The third electron miniband of an InGaAs-based superlattice with eight layers in 28.3 nm

At zero in-plane momentum, an electron's envelope u(z) has H = −(d/dz) p (d/dz) + V, with p = (38.1/m) meV nm² for a relative mass m. These model layers repeat without end:

layer | material | d (nm) | V (meV) | m
1 | In0.52Al0.48As | 1.5 | 520 | 0.075
2 | In0.53Ga0.47As | 5 | 0 | 0.043
3 | In0.52Al0.48As | 2.5 | 520 | 0.075
4 | In0.53Ga0.47As | 6 | 0 | 0.043
5 | In0.52Al0.48As | 1.5 | 520 | 0.075
6 | In0.53Ga0.47As | 5 | 0 | 0.043
7 | In0.52Al0.48As | 0.8 | 520 | 0.075
8 | In0.53Ga0.47As | 6 | 0 | 0.043

Enclose miniband 3 for all Bloch vectors, in meV.

All bounds are rounded outwards (lower ones down, upper ones up). Widths, gaps and percentages come from the printed bounds.

A free (Neumann) cut lets u jump, so it can only lower the levels. A hard (Dirichlet) one forces u = 0, and can only raise them. Neither leaves any dependence on the Bloch vector. Cutting all eight interfaces leaves boxes with levels V + p(jπ/d)², from j = 0 if free and j = 1 if hard. Here p ≈ 508, 886, 508, 886, 508, 886, 508, 886 and pπ²/d² ≈ 2228, 350, 802, 243, 2228, 350, 7834, 243. Rounded outwards, the free levels start 0, 0, 0, 0 and the hard ones 243, 243, 350, 350.

Cutting through the middles of layers 1, 3, 5 and 7 leaves four wells.

between layers | lowest free levels ≥ | lowest hard levels ≤
1 and 3 | 97.6 | 155.6, 649.2
3 and 5 | 79.3, 338.4 | 120.7, 498.3
5 and 7 | 73.3, 400.8 | 193.4
7 and 1 | 59.9, 312.4 | 146.2, 596.9

Sorted, these put miniband 3 in [79.3, 155.6] and miniband 4 above 97.6, which doesn't separate them.

Each level is certified by a count. A layer's solution with end values u and w gives ⟨H − E⟩ = a(u² + w²) − 2buw, where q = √(|E − V|/p), a = pq cot qd and b = pq/sin qd (hyperbolic if E < V). Adding these forms gives an exact Schur complement, a cyclic matrix in which neighbouring interfaces couple by −b (the last by +b if u is antiperiodic). So the levels below E number Σ ⌊qd/π⌋, over layers with E > V, plus that matrix's negative pivots (Wittrick–Williams).

By Floquet theory the bottom of miniband 3 is the third periodic level. At E = 119.3, with p and q unrounded in the later columns:

layer | E − V | q | qd | a | b
1 | −400.7 | 0.8881 | 1.332 | 518.72 | 255.95
2 | 119.3 | 0.3669 | 1.835 | −87.85 | 336.78
3 | −400.7 | 0.8881 | 2.220 | 461.94 | 99.14
4 | 119.3 | 0.3669 | 2.202 | −237.46 | 402.61
5 | −400.7 | 0.8881 | 1.332 | 518.72 | 255.95
6 | 119.3 | 0.3669 | 1.835 | −87.85 | 336.78
7 | −400.7 | 0.8881 | 0.711 | 738.42 | 584.56
8 | 119.3 | 0.3669 | 2.202 | −237.46 | 402.61

From the interface before layer 1, the diagonal is 281.26, 430.87, 374.09, 224.48, 281.26, 430.87, 650.57, 500.96 and the corner entry −402.61. These rounded entries have pivots 281, 198, −199, 274, −311, 642, 474, 7.8, of the same signs as the exact ones, so the count is 0 + 2 = 2 and the bottom is above 119.3.

The top of miniband 3 is the third antiperiodic level. At E = 127.1:

layer | E − V | q | qd | a | b
1 | −392.9 | 0.8794 | 1.319 | 515.54 | 257.28
2 | 127.1 | 0.3787 | 1.894 | −112.30 | 353.87
3 | −392.9 | 0.8794 | 2.199 | 457.90 | 100.38
4 | 127.1 | 0.3787 | 2.272 | −283.61 | 439.38
5 | −392.9 | 0.8794 | 1.319 | 515.54 | 257.28
6 | 127.1 | 0.3787 | 1.894 | −112.30 | 353.87
7 | −392.9 | 0.8794 | 0.704 | 736.47 | 585.49
8 | 127.1 | 0.3787 | 2.272 | −283.61 | 439.38

From the interface before layer 1, the diagonal is 231.93, 403.24, 345.60, 174.29, 231.93, 403.24, 624.17, 452.86 and the corner entry 439.38. These rounded entries have pivots 232, 118, −717, 188, −793, 487, 367, −1.3, of the same signs as the exact ones, so the count is 0 + 3 = 3 and the top is below 127.1.

Bisecting on the same count gives the levels for each choice of cut:

cut at | bottom ≥ | top ≤ | excess over the last row's width | time
every interface | 0 | 350 | 4428% | –
every barrier | 79.3 | 155.6 | 887% | 0.5 s
middle of layer 1 only | 106.6 | 145.0 | 397% | 0.1 s on average
middle of layer 2 only | 119.1 | 148.1 | 275% | –
middle of layer 3 only | 115.7 | 129.0 | 72% | –
middle of layer 4 only | 97.4 | 149.7 | 577% | –
middle of layer 5 only | 114.4 | 127.2 | 66% | –
middle of layer 6 only | 119.0 | 132.4 | 73% | –
middle of layer 7 only | 106.8 | 145.6 | 402% | –
middle of layer 8 only | 96.9 | 128.3 | 306% | –
no cut | 119.36 | 127.09 | – | 0.1 s

The free cut in layer 1 loses about 13 at the bottom. Adding γu² just after it and subtracting γu² just before it changes nothing in the uncut crystal, but makes the bound 115.29 at γ = 160, 119.36 at γ = 330 and 108.59 at γ = 650 meV nm. These γ are chosen from the uncut crystal's edge state, as about half, once and twice its p(du/dz)/u ≈ 327 there.

With no cut, the bottom is also at most 119.37 and the top at least 127.08, so the width lies in [7.71, 7.73]. Miniband 2 ends in [96.90, 96.91], so the gap below lies in [22.45, 22.47]. Miniband 4 starts in [152.30, 152.31], so the gap above lies in [25.21, 25.23].